Building Bazley's bound for ¹Σ⁺, ³Σ⁺ and ³Π in LiHeH⁴⁺ (line with spacings R and 2R, R = 1.25 bohr)

Two electrons move in the continuum around fixed nuclei: H, He and Li lie on a line in that order, with spacings R and 2R, where R = 1.25. In atomic units Ĥ = h₁ + h₂ + 1/r₁₂, with h = −∇²/2 − 1/r_H − 2/r_He − 3/r_Li. Energies omit the nuclear repulsion, 2/1.25 + 6/2.5 + 3/3.75 = 4.8. The point group is C∞v, of whose rotations about the z axis only multiples of 45° are used to sort the states. In each of the sectors ¹Σ⁺ (totally symmetric), ³Σ⁺ and ³Π (transforming like x), the levels are E₀ ≤ E₁ ≤ …, with each multiplet counted once. Which configurations carry the lower bound on E₀?

Bounds are rounded outwards (lower ones down, upper ones up). Gaps and percentages come from the printed numbers.

The states of h below −1 are counted by the eigenvalues above 1 of its Birman–Schwinger kernel. Expanding that in 1950 Sturmians, with a bound on the rest, shows that eigenvalue number 24 is at most 0.962, so there are only 23: 9×σ + 5×π + 2×δ. Gaussian orbitals |i⟩ approximate those, and 4×σ + 2×π more, marked °, allow for correlation. Bounds on their residuals prove h ≥ Σ eᵢ|i⟩⟨i| − 1(1 − P), where P projects on all 31. These are the main ones used below, with their radius about the centre of charge, their mean inverse distance from each kind of centre (which shows where they sit) and their e:

orbital | √⟨r²⟩ | ⟨1/r_H⟩ | ⟨1/r_He⟩ | ⟨1/r_Li⟩ | e
1σ | 1.55 | 0.27 | 0.40 | 2.99 | −5.572
2σ | 1.36 | 0.83 | 2.01 | 0.41 | −4.001
3σ | 1.76 | 0.77 | 0.72 | 0.65 | −2.508
1π | 1.92 | 0.35 | 0.51 | 0.66 | −2.224
4σ | 2.4 | 0.83 | 0.85 | 0.46 | −2.048
5σ | 2.7 | 0.26 | 0.33 | 0.79 | −1.914
2π | 2.3 | 0.48 | 0.59 | 0.52 | −1.846
6σ | 2.7 | 0.52 | 0.48 | 0.46 | −1.482
7σ | 3.3 | 0.36 | 0.42 | 0.40 | −1.265
3π | 3.3 | 0.39 | 0.40 | 0.37 | −1.255
4π | 3.4 | 0.31 | 0.35 | 0.38 | −1.212
9σ | 4.7 | 0.24 | 0.27 | 0.36 | −1.037
10σ° | 2.4 | 0.60 | 0.70 | 1.24 | −0.648
11σ° | 2.4 | 0.50 | 1.48 | 1.16 | −0.444
6π° | 2.5 | 0.48 | 0.90 | 0.62 | −0.434
12σ° | 2.6 | 1.10 | 0.77 | 0.77 | −0.321
7π° | 2.6 | 0.35 | 0.57 | 1.09 | −0.255
13σ° | 2.7 | 0.44 | 0.80 | 1.80 | −0.027

Without repulsion a configuration has its bare energy, the sum of its e. A state with an electron outside P is only known to lie above −5.572 − 1 = −6.572, a ceiling on every bound from these orbitals. Bazley's projection restores part of the repulsion: by Cauchy–Schwarz, 1/r₁₂ is at least the operator that is (Q r₁₂ Q)⁻¹ on a set Q of configurations and 0 elsewhere, so that replacement lowers every level. A bound is set either by an eigenvalue of the matrix inside Q or by something left outside. Q starts from the lowest configuration. Each later step adds the lowest one outside if that holds the bound down, and otherwise the one that gains most at that step. The first few give a certificate: with their bare energies D on a diagonal and a rounded matrix M ≥ Q r₁₂ Q, completing squares in D + M⁻¹ − x leaves as many negative ones as there are eigenvalues below x. That is done with the exact M⁻¹ and shown rounded, without terms under 0.0005, and rounding M and x can leave it a little below the table's row for the same configurations. The conclusions use each table's last row, and not these short certificates.

¹Σ⁺ has 13·14/2 (σ⊗σ) + 7·8/2 (π⊗π) + 2·3/2 (δ⊗δ) = 122 configurations. From above, 256 correlated Gaussians give −9.4445, which leaves 1.6995 to recover from bare (1σ)².

added to Q | its bare energy | bound set by | E₀ ≥ | recovered
(1σ)² | −5.572 − 5.572 = −11.144 | Q's matrix | −9.780 | 80.3%
1σ 5σ | −5.572 − 1.914 = −7.486 | Q's matrix | −9.761 | 81.4%
1σ 13σ° | −5.572 − 0.027 = −5.599 | Q's matrix | −9.744 | 82.4%
1σ 11σ° | −5.572 − 0.444 = −6.016 | Q's matrix | −9.731 | 83.1%
1σ 9σ | −5.572 − 1.037 = −6.609 | Q's matrix | −9.718 | 83.9%
1σ 6σ | −5.572 − 1.482 = −7.054 | Q's matrix | −9.710 | 84.4%
1σ 10σ° | −5.572 − 0.648 = −6.220 | Q's matrix | −9.698 | 85.1%
all 122 |  | Q's matrix | −9.585 | 91.7%

For the first three, with x = −9.747:

rows of M | rows of M⁻¹, to four decimals | diagonal of D + M⁻¹ − x
0.734  −0.149  −0.119 | 1.4060  0.1318  0.1042 | 0.0090
−0.149  1.822  −0.294 | 0.1318  0.5747  0.0933 | 2.8357
−0.119  −0.294  1.978 | 0.1042  0.0933  0.5257 | 4.6737

The quadratic form is about 4.674(v₃ + 0.022v₁ + 0.020v₂)² + 2.834(v₂ + 0.046v₁)² + 0.0008v₁². Outside Q nothing is below 1σ 2σ at −9.573, so E₀ ≥ −9.747, against the table's −9.744.

³Σ⁺ has 13·12/2 (σ⊗σ) + 7·6/2 (π⊗π) + 2·1/2 (δ⊗δ) = 100 configurations. From above, 256 correlated Gaussians give −9.1736, which leaves 0.3994 to recover from bare 1σ 2σ.

added to Q | its bare energy | bound set by | E₀ ≥ | recovered
1σ 2σ | −5.572 − 4.001 = −9.573 | Q's matrix | −9.194 | 94.9%
1σ 3σ | −5.572 − 2.508 = −8.080 | Q's matrix | −9.186 | 96.9%
2σ 5σ | −4.001 − 1.914 = −5.915 | Q's matrix | −9.184 | 97.4%
2σ 3σ | −4.001 − 2.508 = −6.509 | Q's matrix | −9.183 | 97.6%
2σ 12σ° | −4.001 − 0.321 = −4.322 | Q's matrix | −9.182 | 97.9%
1σ 7σ | −5.572 − 1.265 = −6.837 | Q's matrix | −9.182 | 97.9%
1σ 4σ | −5.572 − 2.048 = −7.620 | Q's matrix | −9.181 | 98.1%
all 100 |  | Q's matrix | −9.177 | 99.1%

For the first three, with x = −9.187:

rows of M | rows of M⁻¹, to four decimals | diagonal of D + M⁻¹ − x
2.65  −0.43  −0.20 | 0.3904  0.0703  0.0222 | 0.0044
−0.43  2.39  −0.01 | 0.0703  0.4311  0.0052 | 1.5381
−0.20  −0.01  3.55 | 0.0222  0.0052  0.2830 | 3.5550

The quadratic form is about 3.555(v₃ + 0.006v₁ + 0.001v₂)² + 1.538(v₂ + 0.046v₁)² + 0.0011v₁². Outside Q nothing is below 1σ 4σ at −7.620, so E₀ ≥ −9.187, against the table's −9.184.

³Π has 13·7 (σ⊗π) + 7·2 (π⊗δ) = 105 configurations. From above, 256 correlated Gaussians give −7.2836, which leaves 0.5124 to recover from bare 1σ 1π.

added to Q | its bare energy | bound set by | E₀ ≥ | recovered
1σ 1π | −5.572 − 2.224 = −7.796 | 1σ 2π | −7.418 | 73.8%
1σ 2π | −5.572 − 1.846 = −7.418 | Q's matrix | −7.311 | 94.7%
1σ 3π | −5.572 − 1.255 = −6.827 | Q's matrix | −7.307 | 95.4%
1σ 4π | −5.572 − 1.212 = −6.784 | Q's matrix | −7.304 | 96.0%
1σ 6π° | −5.572 − 0.434 = −6.006 | Q's matrix | −7.302 | 96.4%
1π 5σ | −2.224 − 1.914 = −4.138 | Q's matrix | −7.300 | 96.8%
1σ 7π° | −5.572 − 0.255 = −5.827 | Q's matrix | −7.299 | 97.0%
all 105 |  | Q's matrix | −7.291 | 98.6%

For the first three, with x = −7.309:

rows of M | rows of M⁻¹, to four decimals | diagonal of D + M⁻¹ − x
2.01  −0.60  0.25 | 0.5342  0.1154  −0.0180 | 0.0472
−0.60  2.68  −0.62 | 0.1154  0.4143  0.0663 | 0.3053
0.25  −0.62  3.44 | −0.0180  0.0663  0.3040 | 0.7860

The quadratic form is about 0.786(v₃ − 0.023v₁ + 0.084v₂)² + 0.300(v₂ + 0.390v₁)² + 0.0012v₁². Outside Q nothing is below 1σ 4π at −6.784, so E₀ ≥ −7.309, against the table's −7.307.

Taking out of the full Q every configuration with an orbital of one symmetry lowers the bounds by:

orbitals | ¹Σ⁺ | ³Σ⁺ | ³Π
σ | 1.559 (to bare (1σ)²) | 0.396 (to bare 1σ 2σ) | 0.505 (to bare 1σ 1π)
π | 0.032 | 0.001 | 0.505 (to bare 1σ 1π)
δ | under 0.001 | under 0.001 | 0.001

The full bounds took 26 s. In the vector that attains each (uncertified), the slack comes from the projected repulsion and from replacing h by e. Those two parts reach from the unrounded bound up to that vector's own true energy, and so need not add up to the gap to the Gaussians' upper bound. That gap is also given relative to the ionization energy (the ion's ground energy, from a separate trial function, less this level's upper bound: −5.572 + 9.444 = 3.872 for ¹Σ⁺, −5.572 + 9.173 = 3.601 for ³Σ⁺, −5.572 + 7.283 = 1.711 for ³Π).

sector | leading weights | true − projected repulsion | ⟨h₁ + h₂⟩ − bare | gap
¹Σ⁺ | (1σ)² 0.962, 1σ 2σ 0.019, 1σ 5σ 0.0044 | 1.6031 − 1.4531 = 0.1500 | 0.0127 | 0.1405 (3.6%)
³Σ⁺ | 1σ 2σ 0.997, 1σ 3σ 0.0022 | 0.3935 − 0.3917 = 0.0018 | 0.0016 | 0.0034 (0.094%)
³Π | 1σ 1π 0.816, 1σ 2π 0.175, 1σ 3π 0.0034 | 0.4365 − 0.4294 = 0.0071 | 0.0024 | 0.0074 (0.43%)